Quantum bond vibrations in a C₂₂H₁₆ skeleton with four six-membered rings

In a Su–Schrieffer–Heeger model without Coulomb terms, 22 π electrons in all, each of spin ½, move on 22 carbon atoms, bonded along 1–2–3–4–5–6–7–8–9–10–11–6, 1–22–21–4, 5–20–19–18–7, 8–12–13–14–15–16–17–12. The one-electron matrix h has −t on each of the 25 bonds, and each t is the coordinate of its own untruncated oscillator, with the potential (t − 1)²/κ and the quantum ω. In units of an unstrained bond's hopping, κ = 0.5 and ω = 0.2. Enclose the ground energy E, counted from the free oscillators' zero-point energy.

Bounds are rounded outwards (lower ones down, upper ones up), and both terms of a bond's energy are rounded so as to lower it. The tables' gaps come from the printed numbers.

At t = 1, det(x + h) = (x − 1)³(x + 1)³(x⁸ − 11x⁶ − 2x⁵ + 38x⁴ + 11x³ − 44x² − 11x + 12)(x⁸ − 11x⁶ + 2x⁵ + 38x⁴ − 11x³ − 44x² + 11x + 12). The occupied Hückel levels are −2.469, −2.191, −1.977, −1.654, −1.449, −1.207, −1.000, −1.000, −1.000, −0.829, −0.468, which before rounding give −30.486. A Lewis structure that doubles 1–22, 2–3, 4–21, 5–20, 6–11, 7–8, 9–10, 12–17, 13–14, 15–16, 18–19, at t = 1.5, gives E ≤ −11·2.5 = −27.5.

At any geometry the electrons' energy is at least −tr|X|, with X = h − μ, and tr|X| ≤ tr(A + XA⁻¹X)/2 for every matrix A > 0. That is quadratic in the t's, so H lies above a set of softened harmonic oscillators. For μ = 0 and a diagonal A, each atom adds −A/2. A bond gains −ct², with c the mean of 1/A on its two atoms, and its ground energy is −c/(1 − κc) + (ω/2)(√(1 − κc) − 1).
A = 2, as in McClelland's bound, gives E ≥ −22·1 − 25(0.6667 + 0.0134) = −39.0025. Better, take A = 1.9 on the 16 atoms with two bonds and 2.3 on the six atoms with three bonds:
twelve bonds of type 2–2: c = 10/19, 1 − κc = 14/19, energy −0.7143 − 0.0142
eight bonds of type 2–3: c = 210/437, 1 − κc = 332/437, energy −0.6326 − 0.0129
five bonds of type 3–3: c = 10/23, 1 − κc = 18/23, energy −0.5556 − 0.0116
So E ≥ −(16·1.9 + 6·2.3)/2 − 12·0.7285 − 8·0.6455 − 5·0.5672 = −38.842.

From above, relaxing the bonds to t = 1 + κp, with p the bond order, moves the levels to −3.16, −2.84, −2.62, −2.19, −1.89, −1.56, −1.34, −1.34, −1.29, −1.11, −0.67, at an elastic cost of 4.762. From the unrounded levels, that determinant gives E ≤ −35.236, and mixing in states with one phonon and one electron–hole pair gives E ≤ −35.349 (40 ms). The unrounded levels' HOMO–LUMO gap goes from 0.936 to 1.337. The tables give upper minus lower bound relative to the upper bound's gain over Hückel, here 4.863. The choice A = |X|, with μ at the Fermi level, makes the inequality exact at one geometry. At the relaxed one its diagonal is 1.75, 1.78, 1.72, 2.04, 1.98, 2.03, 2.03, 1.98, 1.71, 1.77, 1.70, 2.04, 1.72, 1.78, 1.75, 1.78, 1.72, 1.70, 1.77, 1.71, 1.72, 1.78. The first two rows are worked above, and each later bound is a separate certificate with a full matrix A.
A | E ≥ | gap
a number | −39.0025 | 75%
by number of bonds | −38.842 | 72%
|X| with every t ≈ 1.30 | −35.741 | 8.1%
|X| at the relaxed geometry | −35.696 | 7.1%
optimized (9 ms) | −35.689 | 7.0%

At the relaxed geometry the comparison potential touches the true one and is convex, so for classical nuclei that geometry is the global minimum (to 10⁻⁶ in energy). The optimized A leaves frequencies of 0.76 to 0.88 times ω. Against the determinant it loses 0.453, 1.3% of that in the potential's minimum and 98.7% in zero-point energy, while the phonon admixture gains 0.113. Uncertified:
bonds | Hückel p | relaxed t | mean t in the lower bound
1–2, 1–22, 14–15, 15–16 | 0.66 | 1.33 | 1.33
2–3, 13–14, 16–17, 21–22 | 0.68 | 1.34 | 1.34
3–4, 4–21, 12–13, 12–17 | 0.61 | 1.31 | 1.31
4–5, 8–12 | 0.39 | 1.18 | 1.18
5–6, 7–8 | 0.51 | 1.25 | 1.25
5–20, 8–9 | 0.67 | 1.35 | 1.33
6–7 | 0.53 | 1.27 | 1.27
6–11, 7–18 | 0.56 | 1.28 | 1.28
9–10, 19–20 | 0.62 | 1.30 | 1.30
10–11, 18–19 | 0.71 | 1.36 | 1.35

one change | range of relaxed t | E ≥, relaxed A | E ≥, optimized A | E ≤ | gap
ω = 0.03 | as above | −35.306 | −35.306 | −35.255 | 1.1%
ω = 0.3 | as above | −35.925 | −35.911 | −35.398 | 10%
ω = 0.5 | as above | −36.383 | −36.347 | −35.484 | 17%
ω = 1 | as above | −37.528 | −37.397 | −35.656 | 34%
κ = 0.1 | 1.04 to 1.07 | −31.541 | −31.541 | −31.462 | 8.1%
κ = 0.2 | 1.07 to 1.14 | −32.588 | −32.587 | −32.436 | 7.7%
κ = 0.3 | 1.11 to 1.22 | −33.629 | −33.626 | −33.408 | 7.5%
κ = 1.2 | 1.37 to 1.91 | −42.825 | −42.808 | −42.125 | 5.9%
κ = 1.5 | 1.43 to 2.15 | −45.853 | −45.832 | −45.030 | 5.5%